Eight pairs in 16 levels of a rectangular box, with constant pairing

A grain has 16 twofold levels at ε₁, …, ε₁₆ = 0, 0.2, 0.9, 2.4, 3.5, 3.8, 7.7, 8.5, 8.9, 9, 9.8, 10.3, 11.1, 12.2, 12.6, 15. With b_i† creating a pair in level i and n_i = b_i†b_i = 0 or 1, H = Σ 2ε_i n_i − Σ G_ij b_i†b_j, where G_ij = 0.8 for all i and j. Bound the lowest energy E of 16 electrons that are all paired (12,870 states).

Bounds are rounded outwards (lower ones down, upper ones up). Gaps come from the printed numbers.

The best single filling of eight levels gives E ≤ 54 − 6.4 = 47.6. Second-order perturbation theory lowers that by 0.8²/0.8 + 0.8²/1 + 0.8²/2.4 + 0.8²/2.6 + … (64 terms) ≈ 5.040, to 42.560, which the bounds below show to be over E. ⟨H⟩ is linear in the positive matrix P_ij = ⟨b_i†b_j⟩ of trace 8, and a single pair's energies are ≥ −4.60, 0.19, 1.29, 3.86, …, so E ≥ 8·(−4.60) = −36.80. Yang's cap of 8·9/16 = 9/2 on P's eigenvalues gives E ≥ (9/2)·(−4.60) + (7/2)·0.19 ≥ −20.04.

Projected BCS gives E ≤ 32.845 and diagonalization gives E ≤ 32.764, a gain of 14.836 on the single filling, and gaps are shares of that. Minimizing ⟨H⟩ under more and more conditions that every state obeys (⪰ 0 marks a Gram matrix) gives lower bounds:
(1) P ⪰ 0, ⟨n_i⟩ ≤ 1 and Σ⟨n_i⟩ = 8 (136 moments, 40 ms): E ≥ −25.757, gap 394%. This optimum has |P(1,2)| = 1.00, above √((1 − ⟨n₁⟩)(1 − ⟨n₂⟩)) = √((1 − 1.00)(1 − 1.00)), which (2) forbids.
(2) Holes, ⟨b_i b_j†⟩ ⪰ 0 (136 moments, 40 ms): E ≥ 12.677, gap 135%.
(3) Positive density matrices for all 120 sets of two levels (256 moments, 0.3 s): E ≥ 12.677, no gain to these digits.
(4) ⟨n_i n_j⟩ ⪰ 0 and Σ_j ⟨n_i n_j⟩ = 8⟨n_i⟩ (256 moments, 0.3 s): E ≥ 32.398, gap 2.5%.
(5) The 32 matrices ⟨m b_i†b_j + (1 − m) b_j b_i†⟩ ⪰ 0, with m = n_k or 1 − n_k and i, j ≠ k (256 moments, 0.5 s): E ≥ 32.398, no gain to these digits.
(6) Both halves of (5) separately, with Σ_(k≠i,j) ⟨n_k b_i†b_j⟩ = 7 P_ij for i ≠ j (1,936 moments, 5 s): E ≥ 32.405, gap 2.4%.
At (5), dropping (2) gives 32.206, (3) gives 14.584 and (4) gives 25.006.

Some of the moments at some of these optima (uncertified), beside the trial states':
optimum | (1) | (2) | (4) | projected BCS | diagonalization
⟨n₁⟩ | 1.00 | 0.63 | 0.92 | 0.92 | 0.92
⟨n₅⟩ | 1.00 | 0.50 | 0.83 | 0.83 | 0.83
⟨n₆⟩ | 1.00 | 0.50 | 0.82 | 0.82 | 0.82
⟨n₇⟩ | 0.34 | 0.50 | 0.52 | 0.50 | 0.50
⟨n₈⟩ | 0.28 | 0.50 | 0.42 | 0.41 | 0.41
⟨n₉⟩ | 0.25 | 0.50 | 0.37 | 0.37 | 0.37
⟨n₁₀⟩ | 0.25 | 0.50 | 0.36 | 0.36 | 0.36
⟨n₁₁⟩ | 0.20 | 0.50 | 0.28 | 0.28 | 0.28
⟨n₁₂⟩ | 0.18 | 0.50 | 0.24 | 0.25 | 0.25
⟨n₁₆⟩ | 0.08 | 0.25 | 0.08 | 0.08 | 0.08
P(8,1) | 0.53 | 0.43 | 0.14 | 0.15 | 0.15
P(8,7) | 0.31 | 0.50 | 0.27 | 0.27 | 0.28
P(8,9) | 0.26 | 0.50 | 0.30 | 0.26 | 0.26
P(8,10) | 0.26 | 0.50 | 0.29 | 0.26 | 0.26
P(8,16) | 0.15 | 0.36 | 0.13 | 0.15 | 0.14
P's top eigenvalue | 8.00 | 7.49 | 3.04 | 3.02 | 3.01

So E is 32.405 to 32.764, with the lower bound from step (6), whose own certificate isn't printed. Other sectors are bounded by separate runs of step (6) and of the trial states. With levels 8 and 9 blocked by single electrons (energy 8.5 + 8.9) and seven pairs in the rest, the total is 41.986 to 42.306. Breaking that pair changes the energy by 9.222 to 9.901, against 0.4 without interaction. With levels 7 and 9 blocked by single electrons (energy 7.7 + 8.9) and seven pairs in the rest, the total is 41.934 to 42.225. Breaking that pair changes the energy by 9.170 to 9.820, against 1.2 without interaction.